Free energy of the spin-½ transverse-field Ising ferromagnet on the Shastry–Sutherland lattice with two types of bond at T = 3

The infinite Shastry–Sutherland lattice has sites A, B, C and D in each cell (x,y). With a bare letter meaning cell 0, the bonds of type 1 are the translates of A–B, A–B(−1,0), A–C, A–C(0,−1), B–D, B–D(0,−1), C–D and C–D(−1,0); those of type 2 are the translates of A–D(−1,−1) and B–C. Each site has Pauli matrices X, Y, Z, and H is the sum of −XᵢXⱼ over bonds of type 1, −2 XᵢXⱼ over bonds of type 2 and −3 Zᵢ over sites. Bound f = −T ln tr e^(−H/T) per site.

Bounds are rounded outwards (lower ones down, upper ones up). Gaps and their scale Δ come from the printed numbers, and Δ is rounded up.

Cover the lattice with copies of a tile of N sites. The product of their Gibbs states gives Nf ≤ −T ln tr e^(−H_tile/T) + ⟨cut bonds⟩ (Gibbs–Bogoliubov). For a lower bound, put bonds related by H's symmetries in one class, and divide each coupling in the tile by the share of its class that the tiles keep. H is then the mean of that tiling's symmetric images, and as f is concave in H, Nf is at least the scaled tile's free energy.

The tile 1 = B, 2 = C, 3 = D, 4 = A(1,1) has these levels.
even number of ↓: −12.916, −4.271, −1.431, 0, 0.386, 1.483, 4, 12.749
odd number of ↓: −9.791, −7.287, 2 − 2√10, −4.264, 3.719, 5.045, 2 + 2√10, 8.578
With them unrounded, the trace is e^(4.31) + e^(3.26) + e^(2.43) + e^(1.44) + e^(1.42) + … ≈ 129.08, and the cut bonds average zero, so f ≤ −3.6453. Scaling 1–3, 2–3 by 4 makes the trace e^(5.397) + e^(5.000) + e^(3.06) + e^(8/3) + e^(1.44) + … ≈ 416.7, so f ≥ −4.5243.

These are the bounds from the tiles found to keep the most squared coupling, with times that leave out that search.
N | bonds kept | f ≥ | f ≤ | time
4 | 4 of 10 | −4.5243 | −3.6453 | 0.01 s
8 | 12 of 20 | −4.2148 | −3.7275 | 0.03 s

Now order the sites by y, then x, then letter. Give each a shield, a few earlier sites, and let h be its bonds to earlier sites plus its field. By strong subadditivity, f is at least the mean over sites of ⟨h⟩ − T[S(site and shield) − S(shield)]. Each term alone is at least −T ln λmax(R), where R is e^(−h/T) traced over the site.
A has the earlier neighbours B(−1,0), C(0,−1), D(−1,−1), and R has eigenvalues 3.086 (×2), 3.627 (×4), 5.483 (×2). Its shield then grows by D(−1,0).
B has the earlier neighbours A, D(0,−1), and R has eigenvalues 3.086 (×2), 3.627 (×2). Its shield then grows by D(−1,0), C(1,−1).
C has the earlier neighbours B, A, D(−1,0), and R has eigenvalues 3.086 (×2), 3.627 (×4), 5.483 (×2). Its shield then grows by D(1,−1).
D has the earlier neighbours C, B, and R has eigenvalues 3.086 (×2), 3.627 (×2). Its shield then grows by D(1,−1), D(−1,0).
So −(3/4) ln(5.483 × 3.627 × 5.483 × 3.627) gives f ≥ −4.49. The Markov entropy decomposition instead minimizes that mean over density matrices that agree wherever their images under H's symmetries overlap, with shields grown to k sites. Its gap to the best tiling's f ≤ −3.7275 is given relative to Δ = 1.90, the most that the best lower bound lets f lie below −T ln 2.
k | unknown averages | f ≥ | gap/Δ | time
2 | 80 | −4.0750 | 18% | 0.2 s
3 | 164 | −4.0422 | 17% | 0.3 s
4 | 819 | −3.9781 | 13% | 2 s

These are some uncertified averages in the density matrices that attain those bounds, with a dash where none of them holds the sites.
average | k = 2 | k = 3 | k = 4
⟨XX⟩ on A, B | 0.515 | 0.504 | 0.487
⟨XX⟩ on A, D(−1,−1) | 0.582 | 0.570 | 0.562
⟨Z⟩ on A | 0.552 | 0.555 | 0.567
⟨XX⟩ on B(−1,0), C(0,−1) | 0.723 | 0.719 | 0.464
⟨XX⟩ on B, D(−1,0) | 0.539 | 0.447 | 0.434
⟨XX⟩ on A, D(0,−1) | 0.721 | 0.649 | 0.455
⟨XX⟩ on D(0,−1), D(−1,0) | – | 0.501 | 0.444
⟨XX⟩ on C, D(1,−1) | – | 0.663 | 0.526
⟨XX⟩ on B, D(1,−1) | – | 0.663 | 0.623

With translations as the only lattice symmetry, k = 3 gives −4.0531. For comparison, the high-temperature series −T ln 2 − (13/2)T⁻¹ − 2T⁻² + (223/12)T⁻³ is no bound. It is set beside the bounds on f here.
T | k = 3 ≥ | tiles ≤ | series
12 | −8.903 | −8.815 | −8.863
6 | −5.295 | −5.113 | −5.212
3 | −4.043 | −3.727 | −3.780
3/2 | −3.808 | −3.384 | −0.756
3/4 | −3.798 | −3.323 | 31.307